From DQG towards DQG+T1+T2, one inequality at a time: fluoroketene (FCHCO) with C1–O at 1.4 Å, (8e, 7o)

The model geometry is planar Cs, with these bond lengths in Å: C1–O 1.16; C1–C2 1.30; C2–F 1.34; C2–H 1.09. Angles: O–C1–C2 180°, F–C2–C1 126°, H–C2–C1 120°. From there C1–O is set to 1.4 Å, the pieces moving rigidly. H is the Coulomb Hamiltonian of 8 electrons in the 7 natural orbitals of a ¹A′ CASSCF/def2-SVP solution, with 11 inner orbitals (10 a′, 1 a″) kept full. This finite model is defined by its integrals in double precision, and its lower bounds say nothing about the continuum.

Orbitals (Cs labels; main atomic weights):
1 (a″): π(C1–O); O 2p 74%, C1 2p 24%
2 (a′): σ(C1–O); O 2p 61%, C1 2p 23%
3 (a″): mixed π; C2 2p 51%, C1 2p 28%
4 (a′): in-plane π(C1–O); O 2p 68%, C1 2p 31%
5 (a′): in-plane π*(C1–O); C1 2p 62%, O 2p 31%
6 (a″): π*(C1–C2); C1 2p 47%, C2 2p 40%
7 (a′): σ*(C1–O); O 2p 33%, C1 2s 30%, C1 2p 23%

The determinant Φ with occupations |2222000⟩ lies at −250.2491 hartree. E is H's lowest singlet eigenvalue, in millihartree (mEh) from there, and −E will be called the correlation energy. Starting from the DQG lower bound, how much does each short violated inequality of type T1 or T2 buy?

Energy bounds are rounded outwards (lower ones down, upper ones up). The gaps and percentages that follow come from the printed numbers.

⟨H⟩ is linear in the one- and two-electron density matrices (the moments), so its minimum under conditions that every state obeys is a lower bound, here certified in interval arithmetic. The minimizing moments are called the optimum. With annihilators a, occupations n = a†a and their total N, ⟨B†B⟩ ≥ 0 for any linear combination B of monomials aa (D), a†a† (Q) or a†a (G). For aaa (T1) or a†aa (T2), the three-electron terms cancel in ⟨B†B + BB†⟩ ≥ 0. The moments are spin-invariant, and obey the sum rules ⟨X(N − 8)⟩ = ⟨XS_z⟩ = 0 for X = 1 or a†a.

Full CI (254 ¹A′ functions) gives a state Ψ with the leading weights |2222000⟩ 0.894, |2220200⟩ 0.031, |2202020⟩ 0.022, |2121101⟩ 0.017, |1221110⟩ 0.010, |2022002⟩ 0.0074 and occupations 1.974, 1.955, 1.950, 1.898, 0.102, 0.075, 0.046. Ψ proves E ≤ −154.726 and is numerically exact, so a lower bound's gap to that is its own slack. DQG gives E ≥ −168.69, a gap of 9.0% of the correlation energy, and DQG+T1+T2 gives E ≥ −155.856 (0.73%, in 2.5 s). Each step below finds a few monomials that expose a violation in the last optimum, imposes the condition on all their combinations (a small block of its matrix), and minimizes again. Progress is given as a share of the way from DQG to DQG+T1+T2. Moments are uncertified, and those of the DQG optimum include the occupations 1.961, 1.949, 1.937, 1.885, 0.137, 0.072, 0.059.

Step 1. The optimum violates T1 on orbitals 1 [π(C1–O)], 3 [mixed π] and 6 [π*(C1–C2)]. Take B₁ = a₃↓a₃↑a₁↑ and B₂ = a₆↓a₆↑a₁↑ (braces are anticommutators).
rounded mean of | Ψ | DQG
{B₁†, B₁} = n₁↑n₃↑n₃↓ + (1−n₁↑)(1−n₃↑)(1−n₃↓) = 1 − n₁↑ − n₃↑ − n₃↓ + n₁↑n₃↑ + n₁↑n₃↓ + n₃↑n₃↓ | 0.961 | 0.967
{B₂†, B₂} = n₁↑n₆↑n₆↓ + (1−n₁↑)(1−n₆↑)(1−n₆↓) | 0.025 | 0.020
{B₁†, B₂} = [n₁↑ + (1−n₁↑)]a†₃↑a†₃↓a₆↓a₆↑ = a†₃↑a†₃↓a₆↓a₆↑ | −0.148 | −0.166
In the last column the cross term's size exceeds the Cauchy–Schwarz limit √(0.967×0.020) = 0.139. For B = B₁ + 5B₂, ⟨B†B + BB†⟩ = 0.967 + 25×0.020 − 10×0.166 = −0.193, against 0.106 in Ψ. Then E ≥ −168.20, up by 0.49, and 3.8% of the way.

Step 2. The optimum violates T2 on orbitals 1 [π(C1–O)], 2 [σ(C1–O)], 3 [mixed π], 6 [π*(C1–C2)] and 7 [σ*(C1–O)]. Take B₁ = a†₂↑a₃↑a₁↑ and B₂ = a†₇↑a₆↑a₃↑.
rounded mean of | Ψ | after step 1
{B₁†, B₁} = n₁↑(1−n₂↑)n₃↑ + (1−n₁↑)n₂↑(1−n₃↑) = n₂↑ − n₁↑n₂↑ + n₁↑n₃↑ − n₂↑n₃↑ | 0.020 | 0.024
{B₂†, B₂} = n₃↑n₆↑(1−n₇↑) + (1−n₃↑)(1−n₆↑)n₇↑ | 0.011 | 0.002
{B₁†, B₂} = −[n₃↑ + (1−n₃↑)]a†₁↑a†₇↑a₆↑a₂↑ = −a†₁↑a†₇↑a₆↑a₂↑ | −0.013 | −0.017
In the last column the cross term's size exceeds the Cauchy–Schwarz limit √(0.024×0.002) = 0.007. For B = B₁ + 2B₂, ⟨B†B + BB†⟩ = 0.024 + 4×0.002 − 4×0.017 = −0.036, against 0.012 in Ψ. Then E ≥ −166.60, up by 1.60, and 16% of the way.

Step 3. The optimum violates T1 on orbitals 1 [π(C1–O)], 3 [mixed π], 4 [in-plane π(C1–O)], 5 [in-plane π*(C1–O)] and 6 [π*(C1–C2)]. Take B₁ = a₄↑a₃↑a₁↓ and B₂ = a₆↓a₅↑a₃↑.
rounded mean of | Ψ | after step 2
{B₁†, B₁} = n₁↓n₃↑n₄↑ + (1−n₁↓)(1−n₃↑)(1−n₄↑) = 1 − n₁↓ − n₃↑ − n₄↑ + n₁↓n₃↑ + n₁↓n₄↑ + n₃↑n₄↑ | 0.919 | 0.923
{B₂†, B₂} = n₃↑n₅↑n₆↓ + (1−n₃↑)(1−n₅↑)(1−n₆↓) | 0.006 | −0.001
{B₁†, B₂} = −[n₃↑ + (1−n₃↑)]a†₁↓a†₄↑a₆↓a₅↑ = −a†₁↓a†₄↑a₆↓a₅↑ | 0.058 | 0.070
The last column's −0.001 for B₂ is already impossible, and the cross term makes it worse. For B = B₁ − 8B₂, ⟨B†B + BB†⟩ = 0.923 − 64×0.001 − 16×0.070 = −0.261, against 0.375 in Ψ. Then E ≥ −166.39, up by 0.21, and 18% of the way.

Step 4. The optimum violates T1 on orbitals 1 [π(C1–O)], 2 [σ(C1–O)], 3 [mixed π], 6 [π*(C1–C2)] and 7 [σ*(C1–O)]. Take B₁ = a₃↑a₂↓a₁↑ and B₂ = a₇↓a₆↑a₃↑.
rounded mean of | Ψ | after step 3
{B₁†, B₁} = n₁↑n₂↓n₃↑ + (1−n₁↑)(1−n₂↓)(1−n₃↑) = 1 − n₁↑ − n₂↓ − n₃↑ + n₁↑n₂↓ + n₁↑n₃↑ + n₂↓n₃↑ | 0.943 | 0.946
{B₂†, B₂} = n₃↑n₆↑n₇↓ + (1−n₃↑)(1−n₆↑)(1−n₇↓) | 0.004 | −0.001
{B₁†, B₂} = [n₃↑ + (1−n₃↑)]a†₁↑a†₂↓a₇↓a₆↑ = a†₁↑a†₂↓a₇↓a₆↑ | 0.048 | 0.061
The last column's −0.001 for B₂ is already impossible, and the cross term makes it worse. For B = B₁ − 10B₂, ⟨B†B + BB†⟩ = 0.946 − 100×0.001 − 20×0.061 = −0.374, against 0.383 in Ψ. Then E ≥ −166.20, up by 0.19, and 19% of the way.

Step 5. The optimum violates T2 on orbitals 3 [mixed π], 4 [in-plane π(C1–O)] and 6 [π*(C1–C2)]. Take B₁ = a†₄↑a₆↑a₃↑ and B₂ = a†₄↓a₆↓a₃↑.
rounded mean of | Ψ | after step 4
{B₁†, B₁} = n₃↑(1−n₄↑)n₆↑ + (1−n₃↑)n₄↑(1−n₆↑) = n₄↑ − n₃↑n₄↑ + n₃↑n₆↑ − n₄↑n₆↑ | 0.0035 | 0.0018
{B₂†, B₂} = n₃↑(1−n₄↓)n₆↓ + (1−n₃↑)n₄↓(1−n₆↓) | 0.0048 | 0.0016
{B₁†, B₂} = −[n₃↑ + (1−n₃↑)]a†₄↓a†₆↑a₆↓a₄↑ = −a†₄↓a†₆↑a₆↓a₄↑ | −0.0012 | −0.0057
In the last column the cross term's size exceeds the Cauchy–Schwarz limit √(0.0018×0.0016) = 0.0017. For B = B₁ + B₂, ⟨B†B + BB†⟩ = 0.0018 + 0.0016 − 2×0.0057 = −0.0080, against 0.0059 in Ψ. Then E ≥ −166.12, up by 0.08, and 20% of the way.

Step 6. The optimum violates T1 on orbitals 1 [π(C1–O)], 3 [mixed π], 4 [in-plane π(C1–O)], 5 [in-plane π*(C1–O)] and 6 [π*(C1–C2)]. Take B₁ = a₅↑a₃↑a₁↑ and B₂ = a₆↑a₄↑a₃↑.
rounded mean of | Ψ | after step 5
{B₁†, B₁} = n₁↑n₃↑n₅↑ + (1−n₁↑)(1−n₃↑)(1−n₅↑) = 1 − n₁↑ − n₃↑ − n₅↑ + n₁↑n₃↑ + n₁↑n₅↑ + n₃↑n₅↑ | 0.0456 | 0.0473
{B₂†, B₂} = n₃↑n₄↑n₆↑ + (1−n₃↑)(1−n₄↑)(1−n₆↑) | 0.0091 | 0.0074
{B₁†, B₂} = −[n₃↑ + (1−n₃↑)]a†₁↑a†₅↑a₆↑a₄↑ = −a†₁↑a†₅↑a₆↑a₄↑ | −0.0177 | −0.0226
In the last column the cross term's size exceeds the Cauchy–Schwarz limit √(0.0473×0.0074) = 0.0187. For B = B₁ + 2B₂, ⟨B†B + BB†⟩ = 0.0473 + 4×0.0074 − 4×0.0226 = −0.0135, against 0.0112 in Ψ. Then E ≥ −165.81, up by 0.31, and 22% of the way.

Step 7. The optimum violates T1 on orbitals 1 [π(C1–O)], 3 [mixed π], 5 [in-plane π*(C1–O)] and 6 [π*(C1–C2)]. Take B₁ = a₆↑a₅↑a₁↓ and B₂ = a₆↑a₅↑a₃↓.
rounded mean of | Ψ | after step 6
{B₁†, B₁} = n₁↓n₅↑n₆↑ + (1−n₁↓)(1−n₅↑)(1−n₆↑) = 1 − n₁↓ − n₅↑ − n₆↑ + n₁↓n₅↑ + n₁↓n₆↑ + n₅↑n₆↑ | 0.0093 | 0.0118
{B₂†, B₂} = n₃↓n₅↑n₆↑ + (1−n₃↓)(1−n₅↑)(1−n₆↑) | 0.0043 | 0.0010
{B₁†, B₂} = [n₅↑n₆↑ − (1−n₅↑)(1−n₆↑)]a†₁↓a₃↓ = −(1 − n₅↑ − n₆↑)a†₁↓a₃↓ | −0.0017 | −0.0071
In the last column the cross term's size exceeds the Cauchy–Schwarz limit √(0.0118×0.0010) = 0.0034. For B = B₁ + 2B₂, ⟨B†B + BB†⟩ = 0.0118 + 4×0.0010 − 4×0.0071 = −0.0126, against 0.0197 in Ψ. Then E ≥ −165.76, up by 0.05, and 23% of the way.

Step 8. The optimum violates T2 on orbitals 1 [π(C1–O)], 3 [mixed π] and 6 [π*(C1–C2)]. Take B₁ = a†₆↓a₃↑a₁↑ and B₂ = a†₃↓a₆↑a₁↑.
rounded mean of | Ψ | after step 7
{B₁†, B₁} = n₁↑n₃↑(1−n₆↓) + (1−n₁↑)(1−n₃↑)n₆↓ = n₆↓ + n₁↑n₃↑ − n₁↑n₆↓ − n₃↑n₆↓ | 0.9520 | 0.9542
{B₂†, B₂} = n₁↑(1−n₃↓)n₆↑ + (1−n₁↑)n₃↓(1−n₆↑) | 0.0246 | 0.0226
{B₁†, B₂} = −[n₁↑ + (1−n₁↑)]a†₃↑a†₃↓a₆↓a₆↑ = −a†₃↑a†₃↓a₆↓a₆↑ | 0.1482 | 0.1537
In the last column the cross term's size exceeds the Cauchy–Schwarz limit √(0.9542×0.0226) = 0.1468. For B = B₁ − 6B₂, ⟨B†B + BB†⟩ = 0.9542 + 36×0.0226 − 12×0.1537 = −0.0766, against 0.0592 in Ψ. Then E ≥ −165.68, up by 0.08, and 23% of the way.

Some later steps, taken in the same way:
step | type | the block's lowest eigenvalue | E ≥ | of the way | gap over −E
10 | T1 | −0.0012 | −165.64 | 24% | 7.1%
15 | T1 | −0.0012 | −165.41 | 26% | 6.9%
20 | T2 | −0.0039 | −165.17 | 27% | 6.7%
30 | T2 | −0.0011 | −164.78 | 30% | 6.5%
40 | T1 | −0.00040 | −164.52 | 32% | 6.3%

At step 10, withdrawing the block of step 1, 2, 3, 4, 5, 6, 7 or 8 would cost 0.07, 0.97, 0.17, 0.09, 0.10, 0.28, 0.05 or 0.07 mEh. After step 40, the whole matrices still have an eigenvalue of −0.0060 in T1 and −0.0092 in T2.